Density-matrix bounds for the formamidinium ion (H₂NCHNH₂⁺) as it twists about C–N1, (8e, 7o)

The model geometry is planar C2v, with these bond lengths in Å: each C–N 1.31; N1–H1, N2–H4 1.01; N1–H2, N2–H5 1.01; C–H3 1.09. Angles: N2–C–N1 126°, H1–N1–C 120°, H2–N1–C 123°. Dihedral: N2–C–N1–H1 180°. From there the two halves turn rigidly about C–N1, until the dihedral H1–N1–C–N2 is θ = 180°, 160°, 140°, 125°, 110°, 100° and 90°. At each point H is the Coulomb Hamiltonian of 8 electrons in the 7 natural orbitals of a singlet CASSCF/def2-SVP solution, with 8 inner orbitals kept full. This finite model is defined by its integrals in double precision, and its lower bounds say nothing about the continuum.

Orbitals at 180° (main atomic weights):
1: π(C–N2); N2 2p 79%, C 2p 20%
2: σ(C–N1, C–H3); C 2s 28%, N1 2p 22%, H3 1s 22%
3: σ(C–N1, C–H3); C 2p 48%, N1 2p 24%
4: π(C–N1); N1 2p 78%, C 2p 18%
5: π*(C–N); C 2p 58%, N1 2p 21%
6: σ*(C–N1, C–H3); C 2s 35%, N1 2p 20%, C 2p 17%
7: σ*(C–H3); H3 1s 42%, C 2p 39%

E(θ) is H's lowest singlet eigenvalue, in millihartree (mEh) from −149.360 hartree. The correlation energy will mean its depth below the restricted Hartree–Fock solution of H that is reached from Φ, the closed-shell determinant of these orbitals with most weight in that state. How do the lower bounds hold up along this path, and do MP2 or coupled cluster fall below them?

Energy bounds are rounded outwards (lower ones down, upper ones up), and MP2, CCSD and CCSD(T) energies towards E. The bounds' gaps, and the percentages that follow, come from the printed numbers.

⟨H⟩ is linear in the one- and two-electron density matrices (the moments), so its minimum under conditions that every state obeys is a lower bound, here certified in interval arithmetic. The minimizing moments are called the optimum. With annihilators a, occupations n = a†a and their total N, ⟨B†B⟩ ≥ 0 for any linear combination B of monomials aa (D), a†a† (Q) or a†a (G). For aaa (T1) or a†aa (T2), the three-electron terms cancel in ⟨B†B + BB†⟩ ≥ 0. The moments are spin-invariant, and obey the sum rules ⟨X(N − 8)⟩ = ⟨XS_z⟩ = 0 for X = 1 or a†a.

Full CI gives the trial state Ψ, which is numerically exact, so the gaps below are the lower bounds' own slack.
θ | natural occupations | weight of Φ | correlation energy | E ≤
180° | 1.99 1.98 1.98 1.97 0.04 0.02 0.02 | 0.96 | 71.3 | −71.863
160° | 1.99 1.98 1.98 1.97 0.04 0.02 0.02 | 0.96 | 70.8 | −66.351
140° | 1.99 1.98 1.98 1.97 0.04 0.02 0.02 | 0.96 | 68.8 | −50.700
125° | 1.98 1.98 1.98 1.98 0.04 0.02 0.02 | 0.96 | 65.8 | −34.448
110° | 1.99 1.99 1.98 1.95 0.06 0.02 0.01 | 0.96 | 64.5 | −19.736
100° | 2.00 1.99 1.98 1.94 0.06 0.02 0.01 | 0.95 | 64.1 | −13.073
90° | 2.00 1.99 1.98 1.94 0.06 0.02 0.01 | 0.95 | 63.7 | −10.332

Lower bounds, with each gap as a share of the correlation energy:
θ | DQ | DQG | DQG+T1 | DQG+T1+T2
180° | −257.7 (261%) | −76.63 (6.7%) | −73.129 (1.8%) | −72.023 (0.22%)
160° | −250.3 (260%) | −71.18 (6.8%) | −67.638 (1.8%) | −66.510 (0.22%)
140° | −228.3 (258%) | −55.74 (7.3%) | −52.054 (2.0%) | −50.856 (0.23%)
125° | −197.2 (247%) | −39.80 (8.1%) | −35.906 (2.2%) | −34.592 (0.22%)
110° | −151.2 (204%) | −24.78 (7.8%) | −20.984 (1.9%) | −19.832 (0.15%)
100° | −128.6 (180%) | −17.79 (7.4%) | −14.099 (1.6%) | −13.146 (0.11%)
90° | −115.7 (165%) | −14.53 (6.6%) | −11.061 (1.1%) | −10.387 (0.086%)
mean seconds | 0.2 | 0.3 | 0.7 | 6.0

Next is the DQG optimum, uncertified. An eigenvalue is the least value of a condition's mean square over B with coefficients of norm 1 (– if above −10⁻⁵).
θ | DQG gap | largest difference from Ψ's occupations | T1 eigenvalue | T2 eigenvalue | gap closed by T1
180° | 4.767 | 0.0046 | −0.0031 | −0.0047 | 73%
160° | 4.829 | 0.0047 | −0.0031 | −0.0047 | 73%
140° | 5.04 | 0.0050 | −0.0032 | −0.0048 | 73%
125° | 5.352 | 0.0054 | −0.0033 | −0.0051 | 73%
110° | 5.044 | 0.0046 | −0.0030 | −0.0047 | 75%
100° | 4.717 | 0.0040 | −0.0027 | −0.0044 | 78%
90° | 4.198 | 0.0034 | −0.0025 | −0.0040 | 83%

At 180°, Ψ has the leading weights |2222000⟩ 0.962, |2220200⟩ 0.012, |2112011⟩ 0.0041 (digits are occupations of that point's natural orbitals, in order). The DQG optimum violates T1, for example on orbitals 3 [σ(C–N1, C–H3)], 6 [σ*(C–N1, C–H3)] and 7 [σ*(C–H3)]. For B = a₇↑a₆↑a₃↑ (braces are anticommutators), {B†, B} = n₃↑n₆↑n₇↑ + (1−n₃↑)(1−n₆↑)(1−n₇↑) = 1 − n₃↑ − n₆↑ − n₇↑ + n₃↑n₆↑ + n₃↑n₇↑ + n₆↑n₇↑ has the mean 0.0002 in Ψ, but −0.0010 in that optimum. Alone, this inequality gives E ≥ −76.56, closing 1.5% of the gap.

That optimum also violates T2, for example on orbitals 3 [σ(C–N1, C–H3)], 4 [π(C–N1)], 5 [π*(C–N)], 6 [σ*(C–N1, C–H3)] and 7 [σ*(C–H3)]. Take B₁ = a†₅↓a₇↑a₆↑ and B₂ = a†₄↓a₇↑a₃↑.
rounded mean of | Ψ | DQG
{B₁†, B₁} = (1−n₅↓)n₆↑n₇↑ + n₅↓(1−n₆↑)(1−n₇↑) = n₅↓ − n₅↓n₆↑ − n₅↓n₇↑ + n₆↑n₇↑ | 0.0162 | 0.0161
{B₂†, B₂} = n₃↑(1−n₄↓)n₇↑ + (1−n₃↑)n₄↓(1−n₇↑) | 0.0031 | 0.0009
{B₁†, B₂} = [n₇↑ + (1−n₇↑)]a†₄↓a†₆↑a₅↓a₃↑ = a†₄↓a†₆↑a₅↓a₃↑ | 0.0042 | 0.0054
In the last column the cross term's size exceeds the Cauchy–Schwarz limit √(0.0161×0.0009) = 0.0038. For B = B₁ − 3B₂, ⟨B†B + BB†⟩ = 0.0161 + 9×0.0009 − 6×0.0054 = −0.0082, against 0.0189 in Ψ. Alone, this 2×2 block gives E ≥ −76.61, closing 0.4% of the gap.

At 125°, where the DQG gap is largest in mEh, Ψ has the leading weights |2222000⟩ 0.962, |2220200⟩ 0.010, |1212011⟩ 0.0027. The DQG optimum violates T1, for example on orbitals 2 [mixed], 3 [σ(C–H3)] and 6, 7 [σ*(C–N1, C–H3)]. Take B₁ = a₇↑a₆↑a₂↑ and B₂ = a₇↑a₆↑a₃↑.
rounded mean of | Ψ | DQG
{B₁†, B₁} = n₂↑n₆↑n₇↑ + (1−n₂↑)(1−n₆↑)(1−n₇↑) = 1 − n₂↑ − n₆↑ − n₇↑ + n₂↑n₆↑ + n₂↑n₇↑ + n₆↑n₇↑ | 0.0041 | 0.0047
{B₂†, B₂} = n₃↑n₆↑n₇↑ + (1−n₃↑)(1−n₆↑)(1−n₇↑) | 0.0028 | 0.0026
{B₁†, B₂} = [n₆↑n₇↑ − (1−n₆↑)(1−n₇↑)]a†₂↑a₃↑ = −(1 − n₆↑ − n₇↑)a†₂↑a₃↑ | 0.0030 | 0.0044
In the last column the cross term's size exceeds the Cauchy–Schwarz limit √(0.0047×0.0026) = 0.0035. For B = B₁ − B₂, ⟨B†B + BB†⟩ = 0.0047 + 0.0026 − 2×0.0044 = −0.0015, against 0.0009 in Ψ. Alone, this 2×2 block gives E ≥ −39.74, closing 1.1% of the gap.

That optimum also violates T2, for example on orbitals 1 [σ(C–N1, C–H3)], 3 [σ(C–H3)], 5 [π*(C–N)] and 6, 7 [σ*(C–N1, C–H3)]. Take B₁ = a†₁↓a₆↑a₃↑, B₂ = a†₁↓a₇↑a₁↑ and B₃ = a†₁↓a₅↑a₁↑.
rounded mean of | Ψ | DQG
{B₁†, B₁} = (1−n₁↓)n₃↑n₆↑ + n₁↓(1−n₃↑)(1−n₆↑) = n₁↓ − n₁↓n₃↑ − n₁↓n₆↑ + n₃↑n₆↑ | 0.00732 | 0.00859
{B₂†, B₂} = n₁↑(1−n₁↓)n₇↑ + (1−n₁↑)n₁↓(1−n₇↑) | 0.00445 | 0.00308
{B₃†, B₃} = n₁↑(1−n₁↓)n₅↑ + (1−n₁↑)n₁↓(1−n₅↑) | 0.00420 | 0.00279
{B₁†, B₂} = [(1−n₁↓) + n₁↓]a†₃↑a†₆↑a₇↑a₁↑ = a†₃↑a†₆↑a₇↑a₁↑ | −0.00389 | −0.00406
{B₁†, B₃} = [(1−n₁↓) + n₁↓]a†₃↑a†₆↑a₅↑a₁↑ = a†₃↑a†₆↑a₅↑a₁↑ | −0.00275 | −0.00308
{B₂†, B₃} = [n₁↑(1−n₁↓) − (1−n₁↑)n₁↓]a†₇↑a₅↑ = (n₁↑ − n₁↓)a†₇↑a₅↑ | −0.00032 | −0.00034
For B = 2B₁ + 3B₂ + 3B₃, the last column gives ⟨B†B + BB†⟩ = 4×0.00859 + 9×0.00308 + 9×0.00279 − 12×0.00406 − 12×0.00308 − 18×0.00034 = −0.00461, against 0.02169 in Ψ. Alone, this 3×3 block gains next to nothing.

At 90°, Ψ has the leading weights |2222000⟩ 0.953, |2220200⟩ 0.029, |2202020⟩ 0.0072. The DQG optimum violates T1, for example on orbitals 2 [σ(C–N1)], 3 [σ(C–H3)], 6 [σ*(C–H3)] and 7 [σ*(C–N1)]. Take B₁ = a₇↑a₆↑a₂↑ and B₂ = a₇↑a₆↑a₃↑.
rounded mean of | Ψ | DQG
{B₁†, B₁} = n₂↑n₆↑n₇↑ + (1−n₂↑)(1−n₆↑)(1−n₇↑) = 1 − n₂↑ − n₆↑ − n₇↑ + n₂↑n₆↑ + n₂↑n₇↑ + n₆↑n₇↑ | 0.0003 | 0.0006
{B₂†, B₂} = n₃↑n₆↑n₇↑ + (1−n₃↑)(1−n₆↑)(1−n₇↑) | 0.0004 | −0.0002
{B₁†, B₂} = [n₆↑n₇↑ − (1−n₆↑)(1−n₇↑)]a†₂↑a₃↑ = −(1 − n₆↑ − n₇↑)a†₂↑a₃↑ | 0.0003 | 0.0009
The last column's −0.0002 for B₂ is already impossible, and the cross term makes it worse. For B = B₁ − B₂, ⟨B†B + BB†⟩ = 0.0006 − 0.0002 − 2×0.0009 = −0.0014, against 0.0001 in Ψ. Alone, this 2×2 block, the better of two tried, gives E ≥ −14.44, closing 2.1% of the gap.

MP2, CCSD (iterated from the CISD amplitudes) and CCSD(T) are floating-point values for the same H, on the restricted Hartree–Fock solution that Φ relaxes to.
θ | HOMO–LUMO gap (hartree) | MP2 | CCSD | CCSD(T)
180° | 0.74 | −56.5 | −71.05 | −71.665
160° | 0.74 | −51.0 | −65.52 | −66.154
140° | 0.73 | −35.3 | −49.82 | −50.505
125° | 0.68 | −18.1 | −33.55 | −34.268
110° | 0.67 | −0.5 | −19.23 | −19.630
100° | 0.69 | 7.1 | −12.71 | −12.998
90° | 0.71 | 10.1 | −10.02 | −10.272
All the values shown lie above the upper bounds, and so above E.

One point's lower bound and another's upper bound enclose E(90°) − E(180°), which the trial energies put at 61.531.
conditions | at least | at most | width over that
DQG | −14.53 − (−71.863) = 57.333 | −10.332 − (−76.63) = 66.298 | 15%
DQG+T1 | −11.061 − (−71.863) = 60.802 | −10.332 − (−73.129) = 62.797 | 3.2%
DQG+T1+T2 | −10.387 − (−71.863) = 61.476 | −10.332 − (−72.023) = 61.691 | 0.35%
DQG proves that 180° is the lowest of these points in this orbital space, whereas DQ cannot rule out 160°, 140°, 125°, 110°, 100° or 90°.